Relaxation rate of a kinetically constrained spin chain

In equilibrium the sites of an infinite chain independently hold 0 or 1, with probabilities 1/4 and 3/4. Site i is redrawn at rate 1 in the surroundings 0·01, 0·10, 0·11, 1·00, 1·11 (the dot is site i), and is frozen otherwise. Bound the generator's gap Δ.

All bounds are rounded outwards (lower ones down, upper ones up). The percentage width comes from the printed bounds, as does the percentage after “at least”, which is rounded down.

Minus the generator is H = Σhᵢ, where hᵢ = g(1 − average over site i), and the rate g depends on the context, which is written with a dot for that site. A site with 11 on its right is always mobile, so that string can spread to free any site, and only constants are invariant.

On 2 free sites (in parentheses) between fixed ones, the nonzero blocks of H are
0(00,01,11)01 (and 2 more with this spectrum): [[3,−3,0], [−1,4,−3], [0,−1,1]]/4, characteristic polynomial x(16x² − 32x + 13), eigenvalues 0, (4 − √3)/4, (4 + √3)/4
0(00,01,10,11)10: [[6,−3,−3,0], [−1,4,0,−3], [−1,0,1,0], [0,−1,0,1]]/4, characteristic polynomial x(x − 1)(4x² − 8x + 1), eigenvalues 0, (2 − √3)/2, 1, (2 + √3)/2
0(00,01,10,11)11: [[6,−3,−3,0], [−1,4,0,−3], [−1,0,4,−3], [0,−1,−1,2]]/4, eigenvalues 0, 1 (×2), 2
0(01,10,11)00: [[3,0,−3], [0,3,−3], [−1,−1,2]]/4, eigenvalues 0, 3/4, 5/4
1(00,01,10)01: [[6,−3,−3], [−1,1,0], [−1,0,1]]/4, eigenvalues 0, 1/4, 7/4
1(00,01,10,11)11: [[3,−3,0,0], [−1,4,0,−3], [0,0,3,−3], [0,−1,−1,2]]/4, eigenvalues 0, 1/2, 1, 3/2

On 3 free sites, the slowest blocks of H are
0(000,001,010,011,100,101,110,111)01: [[3,−3,0,0,0,0,0,0], [−1,7,0,−3,0,−3,0,0], [0,0,3,0,0,0,−3,0], [0,−1,0,4,0,0,0,−3], [0,0,0,0,6,−3,−3,0], [0,−1,0,0,−1,2,0,0], [0,0,−1,0,−1,0,2,0], [0,0,0,−1,0,0,0,1]]/4, characteristic polynomial x(x − 1)(256x⁶ − 1536x⁵ + 3376x⁴ − 3336x³ + 1468x² − 243x + 9), eigenvalues 0, 0.0510, 0.258, 0.625, 1, …
0(000,001,010,011,100,101,110,111)10: [[6,−3,−3,0,0,0,0,0], [−1,7,0,−3,0,−3,0,0], [−1,0,4,0,0,0,−3,0], [0,−1,0,4,0,0,0,−3], [0,0,0,0,3,−3,0,0], [0,−1,0,0,−1,5,0,−3], [0,0,−1,0,0,0,1,0], [0,0,0,−1,0,−1,0,2]]/4, eigenvalues 0, 0.0324, 0.571, 0.832, 1.09, …
1(000,001,011,100,101,110,111)01: [[6,−3,0,−3,0,0,0], [−1,4,−3,0,0,0,0], [0,−1,4,0,0,0,−3], [−1,0,0,7,−3,−3,0], [0,0,0,−1,1,0,0], [0,0,0,−1,0,1,0], [0,0,−1,0,0,0,1]]/4, characteristic polynomial x(4x − 1)(1024x⁵ − 5888x⁴ + 11968x³ − 10096x² + 2972x − 61), eigenvalues 0, 0.0221, 1/4, 0.584, 1.24, …

Upper bounds. A test function Σₓe^(ikx)uₓ gives Δ ≤ f/S, its Dirichlet form over its variance, per site. Below, [w] is 1 where the string w occurs and 0 elsewhere. For u = [110] at k = π/2, f sums probability × rate × |change|² over one direction of each move that contributes: 0(1→0)10 9/256 × 1/4 × 1; 01(1→0)00 9/1024 × 1/4 × 1; 11(1→0)00 27/1024 × 1/4 × 2; 11(1→0)11 243/1024 × 1/4 × 1. S is the Fourier sum of the covariances at all distances, and both come from unrounded values. The best few distinct bounds from each length of string, with k the best multiple of π/2 or π/3 for each u:
u | mean | covariance at distance 0, 1, … | k | S | f | Δ ≤
[0] | 1/4 | 3/16 | 0 | 3/16 | 135/1024 | 45/64
[10] | 3/16 | 39/256, −9/256 | π | 57/256 | 63/512 | 21/38
[11] | 9/16 | 63/256, 27/256 | 0 | 117/256 | 369/1024 | 41/52
[010] | 3/64 | 183/4096, −9/4096, 27/4096 | π | 255/4096 | 81/2048 | 54/85
[110] | 9/64 | 495/4096, −81/4096, −81/4096 | π/2 | 657/4096 | 171/2048 | 38/73
[1010] | 9/256 | 0.0339, −81/65536, 351/65536, −81/65536 | π | 3249/65536 | 117/4096 | 208/361
[11010] | 27/1024 | 0.0257, −0.000695, −0.000695, −0.000695, … | π/3 | 14553/524288 | 621/32768 | 368/539
[101010] | 27/4096 | 0.00655, −0.0000435, 0.00119, −0.0000435, … | π | 0.00957 | 0.00774 | 0.809
Optimizing u on 2, 3, 7, 9 sites (2, 4, 64, 256 parameters, 0.6 s) gives Δ ≤ 0.5521, 0.474, 0.321, 0.315 at k = π, 9π/16, 25π/48, 25π/48.

Lower bounds. Let εₘ be the least nonzero level of m consecutive terms with the worst fixed boundary. Terms more than 2 apart commute, so their products are ≥ 0, and ‖h‖ ≤ 1. Squaring the block and adding its translates, as Knabe did, then gives Δ ≥ (mεₘ − 2²)/(m − 2), which no length below makes positive. More flexibly, a semidefinite program makes Σᵢⱼhᵢhⱼ/(m − |i − j|) − γΣhᵢ/m + Y⊗1 − 1⊗Y ≥ 0 on the block, where Y acts on the excited states of m − 1 terms, within each class of strings that they connect. Over all translates Y cancels and only distant products are missing, so H² ≥ γH and Δ ≥ γ.
m | largest matrix | εₘ ≥ | that boundary | unknowns in Y | γ | seconds
3 | 8 | 0.0221 | 1…01 | 33 | fails (≈ −0.42) | 0.03
4 | 16 | 0.0117 | 1…10 | 196 | 0.0372 | 0.09
5 | 32 | 0.0112 | 1…00 | 915 | 0.168 | 0.6
6 | 64 | 0.00990 | 1…01 | 3906 | 0.168 | 12
7 | 128 | 0.0122 | 1…01 | – | not run | 0.09
8 | 256 | 0.0125 | 1…01 | – | not run | 0.4

What mattered at m = 5. Each version of that inequality is limited by a worst block state (uncertified), whose products at distance 0, 1, … add up to about the best γ, in units of its energy. With Y = 0 it has 1, 5, 41, 20, 33% of its energy on successive terms, whereas Y forces equal shares.
version | % of its energy in the leading contexts | products by distance | γ
Y = 0 | 0·01: 45, 1·00: 36, 0·10: 14, 1·11: 4, the rest: 1 | 1.000, −0.575, −0.872, 0.088, 0.010 | none
no products beyond distance 2 | 1·11: 34, 1·00: 24, 0·01: 22, 0·10: 12, the rest: 8 | 1.0000, −0.3995, −0.5515 | 0.0490
full | 1·00: 97, 1·11: 2, 0·10: 1, the rest: <1 | 1.000, −0.821, −0.033, 0.021, 0.001 | 0.168

So 0.168 ≤ Δ ≤ 0.315, a width of 47% of the upper bound. The level ε₈ ≤ 0.0126, with <1, 2, 18, 22, 36, 17, 3, 2% of its energy on successive terms, lies at least 92% below Δ: the ends put it inside the bulk gap.